Bosons with three-body repulsion on the diamond lattice at fixed chemical potential: moment bootstrap

Each site of the infinite diamond lattice holds any number of bosons, n = b†b. A site has 4 neighbours.
H = −Σ_⟨ij⟩ (b_i†b_j + h.c.) + 15 Σ n_i(n_i − 1) + 10 Σ n_i(n_i − 1)(n_i − 2) − 30 Σ n_i.
Bound e, the lowest energy per site over all particle numbers.

Bounds and proved ranges are rounded outwards (lower ends down, upper ends up). Gaps come from the rounded bounds.

For a first lower bound, dropping (b_i − b_j)†(b_i − b_j) ≥ 0 from every bond leaves 15n(n − 1) + 10n(n − 1)(n − 2) − 34n on each site. For n = 0, 1, 2, … this convex function starts 0, −34, −38, 48, 284, so e ≥ −38.

Trial states give the upper bounds −32.27 from a mean-field product with ⟨n⟩ = 1.50 and |⟨b⟩| = 0.80; −32.34 from a product of clusters of 4 sites.

The bootstrap works with the moments of a large periodic lattice's ground state, which stays a ground state when averaged over the space group, complex conjugation and the global phase. Let 1 be a neighbour of site 0, and average over the choices. Then
e = −30⟨n⟩ + 15⟨b†²b²⟩ + 10⟨b†³b³⟩ − 4⟨b₀†b₁⟩.
Minimizing this under constraints that the ground state obeys gives a lower bound. For any operators O, the matrix ⟨O†O′⟩ is positive (positivity), and ⟨[H, O]⟩ = 0 (stationarity). As no O can lower the energy, the matrix G(O, O′) = ½⟨O†[H, O′] + O′†[H, O]⟩ is positive too (stability). For example,
G(b, b) = 30⟨n⟩ − 30⟨b†²b²⟩ − 30⟨b†³b³⟩ + 4⟨b₀†b₁⟩
G(b†, b†) = −30 + 30⟨n⟩ + 120⟨b†²b²⟩ + 30⟨b†³b³⟩ − 4⟨b₀†b₁⟩
G(n, n) = 4⟨b₀†b₁⟩
G(b², b²) = 30⟨b†²b²⟩ − 120⟨b†³b³⟩ − 60⟨b†⁴b⁴⟩ + 8⟨b₀†²b₀b₁⟩
G(b†b², b†b²) = −180⟨b†³b³⟩ − 180⟨b†⁴b⁴⟩ − 30⟨b†⁵b⁵⟩ + 8⟨b₀†²b₀b₁⟩ + 4⟨b₀†³b₀²b₁⟩
G(b†², b†²) = −60 + 600⟨n⟩ + 1410⟨b†²b²⟩ + 600⟨b†³b³⟩ + 60⟨b†⁴b⁴⟩ − 16⟨b₀†b₁⟩ − 8⟨b₀†²b₀b₁⟩
G(b, b†b²) = −90⟨b†³b³⟩ − 30⟨b†⁴b⁴⟩ + 4⟨b₀†²b₀b₁⟩

The first rung is positivity for the operators 1, b₀², b₀³, and b, b† and n on site 0 and its 4 neighbours. Later rungs add stationarity and stability, which grow with the moments in use, and these groups of operators with their adjoints (not counting any that the first rung has):
hops (8 operators): b_i†b_j, n_j on bonds at site 0
far (24 operators): b within two steps
two-step (36 operators): b_i†b_k for two-step paths that contain site 0
cubics (42 operators): b_i, n_i b_i, n_i b_j, b_i†b_j² on the hops' bonds
pairs (17 operators): b_i², b_i b_j there
quartics (25 operators): b_i†²b_i², b_i†²b_i b_j, n_i n_j there
integers: ⟨O†(n₀ − m)(n₀ − m − 1)O′⟩ is positive, for m = 0…3 and O of degree 2 or less
Each dual certificate is checked in interval arithmetic. Its residual is controlled by a priori bounds ⟨b†ᵏbᵏ⟩ ≤ 2.2, 2.5, 1.7, 0.44, … for k = 1, 2, …, which follow from G(bᵏ, bᵏ) ≥ 0.

Each row keeps the earlier constraints. Where there was a choice, the first column shows the gap that each candidate would leave, and the best was taken. Gaps to −32.34 are relative to the size of the best trial state's hopping energy, which is 2.63.
gap if added | added | moments | largest matrix | e ≥ | gap | seconds (other candidates excluded)
– | first rung | 7 | 6 | −40.02 | 292% | 0.03
– | stationarity and stability | 13 | 6 | −40.02 | 292% | 0.02
hops 130%, far 292%, two-step 198%, cubics 127%, pairs 292%, quartics 238%, integers 214% | cubics | 36 | 26 | −35.67 | 127% | 0.04
hops 102%, far 127%, two-step 119%, pairs 127%, quartics 81%, integers 53% | integers | 40 | 26 | −33.74 | 53% | 0.07
hops 47%, far 50%, two-step 48%, pairs 52%, quartics 39% | quartics | 57 | 31 | −33.37 | 39% | 0.1
hops 33%, far 34%, two-step 37%, pairs 38% | hops | 87 | 39 | −33.20 | 33% | 0.2
far 28%, two-step 30%, pairs 32% | far | 111 | 39 | −33.07 | 28% | 0.2
two-step 27%, pairs 27% | two-step | 171 | 75 | −33.04 | 27% | 0.5
– | pairs | 175 | 75 | −33.03 | 26% | 0.5
The last rung has 9 stationarity equations. Its gap is 69% without integers, 41% without stability, 37% without quartics, 33% without cubics, 32% without hops, 29% without far, 27% without two-step, 27% without pairs and still 26% without stationarity.

Some optimal moments of the first and last rungs follow. They are uncertified, and quantities at an optimum use their unrounded values. Extremizing a moment on the last rung, with the energy held below the best trial state's, proves a range for it. A dash marks a first-rung moment that isn't in e.
moment | first rung | last rung | proved range
⟨n⟩ | 1.63 | 1.51 | 1.25 to 1.77
⟨b†²b²⟩ | 1.03 | 1.03 | 0.52 to 1.55
⟨b₀†b₁⟩ | 1.63 | 0.81 | 0.59 to 0.94
⟨n₀n₁⟩ | – | 2.21 | 1.51 to 3.08
⟨b†³b³⟩ | 0.000 | 0.011 | −0.001 to 0.092
The density is strictly between 1 and 2, which excludes a Mott insulator of integer filling. In all, −33.03 ≤ e ≤ −32.34.

With stationarity, stability, cubics, integers and quartics added, at other chemical potentials:
coefficient of Σ n | e ≥ | trial state's e | ⟨n⟩
−15 | −15.43 | −15.25 | 0.982 to 1.042
−45/2 | −23.28 | −22.75 | 0.98 to 1.40
−75/2 | −46.07 | −45.26 | 1.59 to 2.01
−45 | −60.54 | −60.26 | 1.89 to 2.01